Local energies of the spin-3/2 Ising comb with single-ion anisotropy and a field along x

Each cell n ∈ ℤ has spins aₙ and bₙ of length 3/2 (ħ = 1), and

H = Σₙ [−aᶻₙaᶻₙ₊₁ − aᶻₙbᶻₙ + 2 [(aᶻₙ)² + (bᶻₙ)²] − 2.25 (aˣₙ + bˣₙ)].

Bound the ground-state energy per cell, e, by Barta's inequality with Jastrow functions.

Bounds are rounded outwards (lower ones down, upper ones and ⟨H⟩ up). Gaps come from the printed bounds.

No off-diagonal element in the z basis is positive. The ground state is then nonnegative, so for any ψ > 0, e is an average of the local energy Hψ/ψ per cell over configurations, and at least its minimum. For spins of length s and z component m, put ψ = φ Π √binomial(2s, s + m). A step from m to m ± 1 then contributes s ∓ m in place of a square root. A pattern lists the sites in the order a₁, b₁, a₂, … and repeats. Single and double arrows are m = ±½ and ±3/2.

For φ = 1 the local energy is −2.25 on ⇑⇑, −4.75 on ⇑↑, −3.25 on ⇑↓, 2.25 on ⇑⇓, −6.25 on ↑↑ and −5.75 on ↑↓, and a search of all patterns finds nothing lower than −6.25.

For φ = Πₙ u^((aᶻₙ)²) v^((bᶻₙ)²), lowering aᶻₙ multiplies φ by u^(−2aᶻₙ + 1); lowering bᶻₙ, by v^(−2bᶻₙ + 1) (with the values before the move).

pattern | local energy | at u = 6/7, v = 4/5
⇑⇑ | 4.5 − 3.375(u⁻² + v⁻²) | −5.3672
⇑↑ | −0.25 − 3.375u⁻² − 1.125v² | −5.56375
⇑↓ | 1.25 − 3.375u⁻² − 1.125v² | −4.0638
⇑⇓ | 9 − 3.375(u⁻² + v⁻²) | −0.8672
↑↑ | −4 − 1.125(v² + u²) | −5.5465

Each piece of the local energy depends on at most three consecutive spins, so a configuration is a path through overlapping words, and the lowest is a cycle. The table shows a few, including the lowest from a search of them all, the pattern ⇑↑, so e ≥ −5.56375.

For φ = Πₙ u^((aᶻₙ)²) v^(2 aᶻₙbᶻₙ) w^((bᶻₙ)²), lowering aᶻₙ multiplies φ by u^(−2aᶻₙ + 1) v^(−2bᶻₙ); lowering bᶻₙ, by v^(−2aᶻₙ) w^(−2bᶻₙ + 1).

pattern | local energy | at u = 5/6, v = 15/14, w = 5/7
⇑⇑ | 4.5 − 3.375(u⁻²v⁻³ + v⁻³w⁻²) | −4.8296
⇑↑ | 2 − 3.375u⁻²v⁻¹ − 2.25v⁻³ − 1.125v³w² | −5.0713
⇑↓ | 3.5 − 3.375u⁻²v − 1.125v⁻³w² − 2.25v³ | −4.9412
⇑⇓ | 9 − 3.375(u⁻²v³ + v³w⁻²) | −5.1137
↑↑ | 0.5 − 4.5v⁻¹ − 1.125(vw² + u²v) | −5.15203
↑↓ | 1 − 1.125(v⁻¹w² + u²v⁻¹) − 4.5v | −5.0863

With words of three spins, the search finds no cycle below the pattern ↑↑, so e ≥ −5.1521.

A matrix-product state of bond dimension 16 gives e ≤ −4.659. Each row below optimizes one factor for every product of z components of its type and of even degree. Distances count places in the order above. The factors printed above were simplified, so a row of the same type can do better. A gap is the distance to −4.659 as a fraction of that bound's depth below the infinite-temperature energy of 5.

products | factors | e ≥ | gap | some lowest patterns | ⟨H⟩ in ψ | time
one site | 2 | −5.527 | 9.0% | ⇑⇑, ⇑↑, ↑↑ | −4.472 | 0.01 s
pairs, distance ≤ 1 | 4 | −5.144 | 5.0% | ⇑↑, ↑↑, ↓↓ | −4.562 | 0.01 s
pairs, distance ≤ 2 | 6 | −4.782 | 1.3% | ↑↑, ↓↓, ↑↑↑↓ | −4.6547 | 0.05 s
pairs, distance ≤ 3 | 8 | −4.769 | 1.1% | ↑↑, ↓↓, ⇓⇑ | not computed | 0.4 s
degree ≤ 4, distance ≤ 1 | 10 | −5.096 | 4.5% | ⇑⇑, ⇑↑, ⇑↓ | −4.563 | 0.1 s
degree ≤ 4, distance ≤ 2 | 24 | −4.689 | 0.31% | ⇑⇑, ⇑↑, ↑↑ | −4.65887 | 2 s

So local energies and that state give −4.689 ≤ e ≤ −4.659. The lower bound comes from the optimized factors of the row “degree ≤ 4, distance ≤ 2”, by a separate certificate that is not printed. For comparison, locally translation-invariant density matrices on three spins give e ≥ −4.683 (0.04 s), a gap of 0.024, which is 1.3 times narrower than the 0.030 of local energies. Altogether, with those density matrices, −4.683 ≤ e ≤ −4.659.